Handy–Bessis bounds for a superconducting island with Josephson energy −4 cos φ − 20 sin φ + 8 cos 2φ − 4 sin 3φ

A superconducting island has H = 4n² + V in units of its charging energy e²/2C, with V = −4 cos φ − 20 sin φ + 8 cos 2φ − 4 sin 3φ. The phase φ has period 2π, and n = −i d/dφ counts Cooper pairs, with no cut-off. V has a local minimum of −24.5 at φ ≈ 1.35; a local minimum of 7.83 at φ ≈ −1.49; a local maximum of 14.8 at φ ≈ −0.621; a local maximum of 21.5 at φ ≈ −2.60. Bound the lowest level, E₀.

Bounds, including derived ones, are rounded outwards (lower ones down, upper ones up). Widths come from the printed numbers.

The lowest state has no node, so cₜ = ∫ψ cos tφ dφ and sₜ = ∫ψ sin tφ dφ are the moments of a positive measure. For a test function h, (H − E)h = R with
  R = −4h″ + (−4 cos φ − 20 sin φ + 8 cos 2φ − 4 sin 3φ − E)h.
At E = E₀, ∫Rψ dφ = 0. Taking h = cos tφ and sin tφ gives
  4cₜ₊₂ − 2cₜ₊₁ + [4t² − E]cₜ − 2cₜ₋₁ + 4cₜ₋₂ − 2sₜ₊₃ − 10sₜ₊₁ + 10sₜ₋₁ + 2sₜ₋₃ = 0
  2cₜ₊₃ + 10cₜ₊₁ − 10cₜ₋₁ − 2cₜ₋₃ + 4sₜ₊₂ − 2sₜ₊₁ + [4t² − E]sₜ − 2sₜ₋₁ + 4sₜ₋₂ = 0
With c₀ = 1, in terms of E, c₁, s₁, c₂, s₂ and c₃,
  s₃ = −0.25E − c₁ − 5s₁ + 2c₂
  c₄ = 5 + 0.5E + 2c₁ + 10s₁ + 0.5Es₁ − 8c₂ + s₂
  s₄ = −1 + 4c₁ − 0.5Ec₁ − c₂ − 6s₂ + 2c₃
  c₅ = 2 − 0.25E − 3c₁ + Ec₁ − 4s₁ + 4c₂ + 4s₂ + 0.5Es₂ − 9c₃
  s₅ = 12 + 2.25E + 8c₁ + 49s₁ + Es₁ − 18c₂ − 0.5Ec₂ + 2s₂ − c₃

Their Toeplitz matrix must be positive. Where that fails, some h has R > 0, which the integral above forbids at E₀. At E = −18,
  h = 12 + 2.5 cos φ + 9 sin φ − 7 cos 2φ + sin 2φ − cos 3φ − sin 3φ
  h″ = −2.5 cos φ − 9 sin φ + 28 cos 2φ − 4 sin 2φ + 9 cos 3φ + 9 sin 3φ
  R = 95 + 15 cos φ − 140 sin φ − 63 cos 2φ − 22 sin 2φ − 20 cos 3φ + 2 sin 3φ − 18 cos 4φ + 11 sin 4φ − 2 cos 5φ + 10 sin 5φ − 2 cos 6φ + 2 sin 6φ
R is positive, with minimum 1.0 at φ ≈ 1.12. As h > 0 too, the local energy E + R/h exceeds E, and E₀ > −18 (Barta).
At E = −17,
  h = −9 − 2 cos φ − 18 sin φ + 6 cos 2φ − 1.4 sin 2φ + cos 3φ + 2 sin 3φ
  h″ = 2 cos φ + 18 sin φ − 24 cos 2φ + 5.6 sin 2φ − 9 cos 3φ − 18 sin 3φ
  R = 51 − 5.2 cos φ − 67.2 sin φ − 36 cos 2φ + 19.8 sin 2φ + 19 cos 3φ + 12.8 sin 3φ + 6 cos 4φ − 15.6 sin 4φ + 1.2 cos 5φ − 4 sin 5φ + 4 cos 6φ − 2 sin 6φ
R is positive, with minimum 1.2 at φ ≈ 0.508. Here h changes sign at φ ≈ −2.87 and −0.427. Kept only where h < 0, so that hR < 0, the test function is a trial state of energy below E, so E₀ < −17.
The table has the best bounds found as more moments are used, each with an exactly checked h. Diagonalization guides the search for E. The interval's width is relative to the first excitation energy, E₁ − E₀ ≈ 14.4.

moments up to | matrix size | E₀ | width | seconds
harmonic 4 | 5 | [−22.7, 7.9] | 2.1 | 0.03
harmonic 6 | 7 | [−17.80, −17.14] | 0.046 | 0.04
harmonic 8 | 9 | [−17.55, −17.42] | 0.0090 | 0.06
harmonic 10 | 11 | [−17.4932, −17.4902] | 2.1×10⁻⁴ | 0.09
harmonic 12 | 13 | [−17.49179, −17.49158] | 1.5×10⁻⁵ | 0.1
harmonic 14 | 15 | [−17.4916869, −17.4916823] | 3.2×10⁻⁷ | 0.2
harmonic 16 | 17 | [−17.4916847, −17.4916845] | 1.4×10⁻⁸ | 0.3

Let E* be the lowest level for V = −2 cos φ − 20 sin φ + 8 cos 2φ − 4 sin 3φ. With test functions h,
  R = −4h″ + (−2 cos φ − 20 sin φ + 8 cos 2φ − 4 sin 3φ − E)h
  4cₜ₊₂ − cₜ₊₁ + [4t² − E]cₜ − cₜ₋₁ + 4cₜ₋₂ − 2sₜ₊₃ − 10sₜ₊₁ + 10sₜ₋₁ + 2sₜ₋₃ = 0
  2cₜ₊₃ + 10cₜ₊₁ − 10cₜ₋₁ − 2cₜ₋₃ + 4sₜ₊₂ − sₜ₊₁ + [4t² − E]sₜ − sₜ₋₁ + 4sₜ₋₂ = 0
  s₃ = −0.25E − 0.5c₁ − 5s₁ + 2c₂
  c₄ = 5 + 0.5E + c₁ + 10s₁ + 0.5Es₁ − 8c₂ + 0.5s₂
  s₄ = −0.5 + 4c₁ − 0.5Ec₁ − 0.5c₂ − 6s₂ + 2c₃
At E = −17.6,
  h = 20 + 2.3 cos φ + 26 sin φ − 12 cos 2φ + 1.5 sin 2φ − cos 3φ − 3 sin 3φ
  h″ = −2.3 cos φ − 26 sin φ + 48 cos 2φ − 6 sin 2φ + 9 cos 3φ + 27 sin 3φ
  R = 47.7 + 8.88 cos φ − 51.9 sin φ − 6.5 cos 2φ − 10.2 sin 2φ − 17.4 cos 3φ − 18.3 sin 3φ − 25 cos 4φ + 14.4 sin 4φ − cos 5φ + 12 sin 5φ − 6 cos 6φ + 2 sin 6φ
R is positive, with minimum 0.58 at φ ≈ 1.14. Also h > 0, so E* > −17.6.
At E = −17,
  h = −19 − 2 cos φ − 34 sin φ + 13 cos 2φ − 1.5 sin 2φ + cos 3φ + 4 sin 3φ
  h″ = 2 cos φ + 34 sin φ − 52 cos 2φ + 6 sin 2φ − 9 cos 3φ − 36 sin 3φ
  R = 63 − 3 cos φ − 76.5 sin φ − 34 cos 2φ + 14.5 sin 2φ + 17 cos 3φ + 23.5 sin 3φ + 23 cos 4φ − 16 sin 4φ + cos 5φ − 10 sin 5φ + 8 cos 6φ − 2 sin 6φ
R is positive, with minimum 0.42 at φ ≈ 1.67. Here h changes sign at φ ≈ −2.74 and −0.513, so E* < −17.
Moments up to harmonic 16 put E* in [−17.3134152, −17.3134150], and E* − E₀ in [0.1782693, 0.1782697].